Borromean windows of AABC and its parts, in Morse wells

Particles move in the three-dimensional continuum at zero total momentum, with H = Σkᵢpᵢ² + gΣxᵢⱼ v(rᵢⱼ), p = −i∇ and v(r) = exp(−2r) − exp(−r). Here k = ħ²/2m is 1/4 for A, 1 for B and 1/2 for C, and x is 0.4 for AA, 1 for AB, 0.51 for AC and 0.6 for BC. Like particles are bosons. For AAB, AAC, ABC and AABC, numbered as written, bound the critical g above which H has negative spectrum. Which can be bound while none of their parts is?

Bounds are rounded outwards (lower ones down, upper ones up), which can only narrow a proved window. The table's ratios come from the printed bounds, and are also rounded outwards.

Counting nodes at zero energy shows that p² + gv first binds at g₀ ∈ [1.8283, 1.8284]. So a pair binds at g₀(kᵢ + kⱼ)/x, which is in [2.285, 2.286] for AA, [2.285, 2.286] for AB, [2.688, 2.689] for AC and [4.570, 4.571] for BC.
If the kinetic energy T is at least Σaᵢⱼpᵢⱼ², with each pᵢⱼ conjugate to rᵢⱼ, then H ≥ 0 for g ≤ g₀ min(a/x). The naive shares (kᵢ + kⱼ)/(number of bodies − 1) drop each pair's overall motion, and Hall and Post's (kᵢ + kⱼ)(mᵢ + mⱼ)/Σm do not. Better still, take a simplex with squared edges Dᵢⱼ, put (Dⱼₗ − Dᵢₗ)/2Dᵢⱼ of each spectator's pₗ into pᵢⱼ, match T whenever pᵢ = −pⱼ and the rest vanish, and tune D until a is nearly proportional to x. Shares and their equations are exact rationals, used unrounded, and decimals of a/x are rounded down. In the other direction, a trial state has negative energy above g = ⟨T⟩/⟨−Σxv⟩.

AAB. For AA and AB, the naive a/x = (5/8, 5/8) gives 1.142, and Hall and Post's (10/9, 25/36) gives 1.269. Edges D₁₂ = 25 and D₁₃ = 38 give p₁₂ = (p₁ − p₂)/2 and p₁₃ = (p₁ − p₃)/2 + (13/76)p₂. Matching needs
a₁₂ + 0.2164 a₁₃ ≈ 0.5
(1/4) a₁₂ + 1.4503 a₁₃ ≈ 1.25
so T ≈ 0.3256 p₁₂² + 0.8058 (p₁₃² + p₂₃²). Now a/x ≥ (0.8140, 0.8057), and nothing binds up to 1.473. A Gaussian with ⟨r²⟩ ≈ (14.8, 21.1) has ⟨T⟩ ≤ 0.2220 and ⟨Σxv⟩ ≤ −0.1008, so its energy is negative from g = 2.203.

AAC. For AA and AC, the naive a/x = (5/8, 25/34) gives 1.142, and Hall and Post's (1, 15/17) gives 1.613. Edges D₁₂ = 20 and D₁₃ = 27 give p₁₂ = (p₁ − p₂)/2 and p₁₃ = (p₁ − p₃)/2 + (7/54)p₂. Matching needs
a₁₂ + 0.2743 a₁₃ ≈ 0.5
(1/4) a₁₂ + 1.3964 a₁₃ ≈ 0.75
so T ≈ 0.3709 p₁₂² + 0.4707 (p₁₃² + p₂₃²). Now a/x ≥ (0.9271, 0.9229), and nothing binds up to 1.687. A Gaussian with ⟨r²⟩ ≈ (16.5, 21.1) has ⟨T⟩ ≤ 0.1509 and ⟨Σxv⟩ ≤ −0.05999, so its energy is negative from g = 2.516.

ABC. For AB, AC and BC, the naive a/x = (5/8, 25/34, 5/4) gives 1.142, and Hall and Post's (25/28, 1.260, 15/14) gives 1.632. Edges D₁₂ = 45, D₁₃ = 43 and D₂₃ = 65 give p₁₂ = (p₁ − p₂)/2 + (11/45)p₃, p₁₃ = (p₁ − p₃)/2 + (10/43)p₂ and p₂₃ = (p₂ − p₃)/2 − (1/65)p₁. Matching needs
a₁₂ + 0.0715 a₁₃ + 0.2656 a₂₃ ≈ 1.25
0.0653 a₁₂ + a₁₃ + 0.2349 a₂₃ ≈ 0.75
0.5542 a₁₂ + 0.5366 a₁₃ + a₂₃ ≈ 1.5
so T ≈ 1.043 p₁₂² + 0.5325 p₁₃² + 0.6363 p₂₃². Now a/x ≥ (1.042, 1.044, 1.060), and nothing binds up to 1.905. A Gaussian with ⟨r²⟩ ≈ (18.3, 17.5, 26.1) has ⟨T⟩ ≤ 0.2518 and ⟨Σxv⟩ ≤ −0.08830, so its energy is negative from g = 2.852.

AABC. For AA, AB, AC and BC, the naive a/x = (5/12, 5/12, 0.4901, 5/6) gives 0.761, and Hall and Post's (10/11, 25/44, 0.8021, 15/22) gives 1.038. Edges D₁₂ = 32, D₁₃ = 51, D₁₄ = 49 and D₃₄ = 71 give p₁₂ = (p₁ − p₂)/2, p₁₃ = (p₁ − p₃)/2 + (19/102)p₂ + (11/51)p₄, p₁₄ = (p₁ − p₄)/2 + (17/98)p₂ + (10/49)p₃ and p₃₄ = (p₃ − p₄)/2 − (1/71)(p₁ + p₂). Matching needs
a₁₂ + 0.1968 a₁₃ + 0.2132 a₁₄ ≈ 0.5
(1/4) a₁₂ + 1.4710 a₁₃ + 0.0885 a₁₄ + 0.2643 a₃₄ ≈ 1.25
(1/4) a₁₂ + 0.0817 a₁₃ + 1.4536 a₁₄ + 0.2361 a₃₄ ≈ 0.75
1.0244 a₁₃ + 0.9915 a₁₄ + a₃₄ ≈ 1.5
so T ≈ 0.2850 p₁₂² + 0.7036 (p₁₃² + p₂₃²) + 0.3586 (p₁₄² + p₂₄²) + 0.4237 p₃₄². Now a/x ≥ (0.7125, 0.7036, 0.7031, 0.7060), and nothing binds up to 1.285. A Gaussian with ⟨r²⟩ ≈ (13.6, 20.2, 19.4, 27.5) has ⟨T⟩ ≤ 0.3223 and ⟨Σxv⟩ ≤ −0.1675, so its energy is negative from g = 1.925.

Sums of correlated Gaussians (their number and time in brackets) give upper bounds. The last column is the critical g relative to the g at which one of the cluster's pairs first binds, so it is at most 1.
cluster | critical g ≥ | ≤, small basis | ≤, large basis | ratio
AAB | 1.473 | 1.781 (8, 0.1 s) | 1.769 (32, 1.9 s) | [0.644, 0.775]
AAC | 1.687 | 2.033 (8, 0.1 s) | 2.019 (32, 1.4 s) | [0.737, 0.884]
ABC | 1.905 | 2.284 (8, 0.09 s) | 2.239 (32, 0.7 s) | [0.833, 0.980]
AABC | 1.285 | 1.643 (10, 0.3 s) | 1.626 (48, 7.0 s) | [0.562, 0.712]
AAB is bound with no bound part for 1.769 < g ≤ 2.285. AAC is bound with no bound part for 2.019 < g ≤ 2.285. ABC is bound with no bound part for 2.239 < g ≤ 2.285. AABC has negative spectrum before any pair does, but AAB is only excluded up to 1.473, so which of them binds first is undecided.